Sharing out the kinetic energy in LiH₆⁸⁺ as a centred pentagonal pyramid

Nucleus 1 (charge 3) is at (0,0,0); nuclei 2–6 (charge 1) are at height z = 0, 1.5 from the z axis, at azimuths 0°, 72°, …, 288°; nucleus 7 (charge 1) is at (0,0,1.2). They are held fixed. An electron in ℝ³, at distances r₁, …, r₇ from them, has H = −½Δ − 3/r₁ − 1/r₂ − … − 1/r₇ in atomic units. How well do fragments of fewer than 7 nuclei bound its ground energy E from below?

Bounds are rounded outwards (lower ones down, upper ones up). Gaps, and the percentages of them closed, come from the printed bounds.

The point group C₅v makes the sites within {2–6} equivalent. The distances are
site | to 1 | to 2 | to 3 | to 4 | to 5 | to 6 | to 7
1 | 0 | 1.5 | 1.5 | 1.5 | 1.5 | 1.5 | 1.2
2 | 1.5 | 0 | 1.76 | 2.85 | 2.85 | 1.76 | 1.92
7 | 1.2 | 1.92 | 1.92 | 1.92 | 1.92 | 1.92 | 0

If H is an average of Hamiltonians with charges on fewer sites, E is at least the average of their ground energies, since H's ground state is a trial state for each of these fragments. If each fragment's weight is shared among its images under C₅v, it's enough to match the total charges 3 on {1}, 5 on {2–6} and 1 on {7}. Single atoms do best with charge 9 each and the weights 1/3, 5/9 and 1/9, which gives E ≥ −40.5. For more sites, a search with linear programs picks weights, and charges in steps of 0.5. Beyond pairs it skips some sets of sites, favouring the most spread out. Pairs are certified in spheroidal coordinates, larger fragments by Birman–Schwinger.

With nearest-neighbour pairs:
−½Δ − 3.5/r₁ − 6/r₂ (sites 1.5 apart) ≥ −20.34, weight 2/3
−½Δ − 4/r₁ − 6/r₂ ≥ −20.68, weight 1/6
−½Δ − 6/r₇ ≥ −18, weight 1/6
The charges add up: (2/3)(3.5) + (1/6)(4) = 3 on {1}; (2/3)(6) + (1/6)(6) = 5 on {2–6}; (1/6)(6) = 1 on {7}. So E ≥ −(2/3)(20.34) − (1/6)(20.68) − (1/6)(18) ≥ −20.01.

With all pairs:
−½Δ − 4.5/r₁ − 4.5/r₂ (sites 1.5 apart) ≥ −13.27, weight 2/3
−½Δ − 4.5/r₂ − 4.5/r₄ (sites 2.85 apart) ≥ −11.71, weight 1/9
−½Δ − 4.5/r₂ − 4.5/r₇ (sites 1.92 apart) ≥ −12.50, weight 2/9
The charges add up: (2/3)(4.5) = 3 on {1}; (2/3)(4.5) + (1/9)(9) + (2/9)(4.5) = 5 on {2–6}; (2/9)(4.5) = 1 on {7}. So E ≥ −(2/3)(13.27) − (1/9)(11.71) − (2/9)(12.50) ≥ −12.93.

With triples:
−½Δ − 3/r₁ − 3/r₂ − 3/r₄ (sites 1.5, 1.5, 2.85 apart) ≥ −8.63, weight 2/3
−½Δ − 3/r₁ − 3/r₂ − 3/r₇ (sites 1.5, 1.2, 1.92 apart) ≥ −9.46, weight 1/3
The charges add up: (2/3)(3) + (1/3)(3) = 3 on {1}; (2/3)(6) + (1/3)(3) = 5 on {2–6}; (1/3)(3) = 1 on {7}. So E ≥ −(2/3)(8.63) − (1/3)(9.46) ≥ −8.91.

With quadruples:
−½Δ − 3/r₁ − 2/r₂ − 2/r₃ − 2.5/r₅ (sites 1.5, 1.5, 1.5, 1.76, 2.85, 2.85 apart) ≥ −8.89, weight 1/3
−½Δ − 3/r₁ − 2/r₂ − 2/r₄ − 1.5/r₇ (sites 1.5, 1.5, 1.2, 2.85, 1.92, 1.92 apart) ≥ −8.50, weight 1/2
−½Δ − 3/r₁ − 2.5/r₂ − 2.5/r₄ − 1.5/r₇ ≥ −9.18, weight 1/6
The charges add up: (1/3)(3) + (1/2)(3) + (1/6)(3) = 3 on {1}; (1/3)(6.5) + (1/2)(4) + (1/6)(5) = 5 on {2–6}; (1/2)(1.5) + (1/6)(1.5) = 1 on {7}. So E ≥ −(1/3)(8.89) − (1/2)(8.50) − (1/6)(9.18) ≥ −8.75.

All 7 nuclei together, with 16 Sturmian shells each, give −8.694 ≤ E ≤ −8.649 in 2.6 s. Gaps are measured from −8.649.
fragments | site sets tried | lower | gap/(−E) | previous gap closed | added time
atoms | 3 | −40.5 | 368% | – | –
nearest-neighbour pairs | 2 | −20.01 | 131% | 64% | 0.4 s
all pairs | 5 | −12.93 | 49% | 62% | 0.2 s
triples | 7 | −8.91 | 3.0% | 94% | 7.4 s
quadruples | 6 | −8.75 | 1.2% | 61% | 17 s
About 34% of the last gap is slack in the fragments' own floors, judging by uncertified energies.

By weight, the chosen pairs are 1.74 apart, against 1.97 over all 21 pairs. Searching again without one pair and its equivalents takes −12.93 to −16.85 for {1,2}, −13.04 for {2,4} and −12.97 for {2,7}. The pair bound lets each fragment choose its own state, with these uncertified moments:
state | ⟨−½Δ⟩ | ⟨1/r⟩ at 1 | ⟨1/r⟩ at 2–6 | ⟨1/r⟩ at 7
{1,2}, charges 4.5, 4.5 | 9.55 | 2.53 | 2.53 | –
{2,4}, charges 4.5, 4.5 | 10.1 | – | 2.42 | –
{2,7}, charges 4.5, 4.5 | 9.95 | – | 2.49 | 2.49
all 7 | 4.5 | 2.99 | 0.667 | 0.856
On average they pay 9.70 of kinetic energy for 22.6 of attraction, where the real state pays 4.5 for 13.1.

The nuclei repel by at least 19.69, so the −20.01 from nearest-neighbour pairs, unlike the atoms' bound, puts this geometry above −4.5, the energy of Li²⁺ and 6 distant bare nuclei.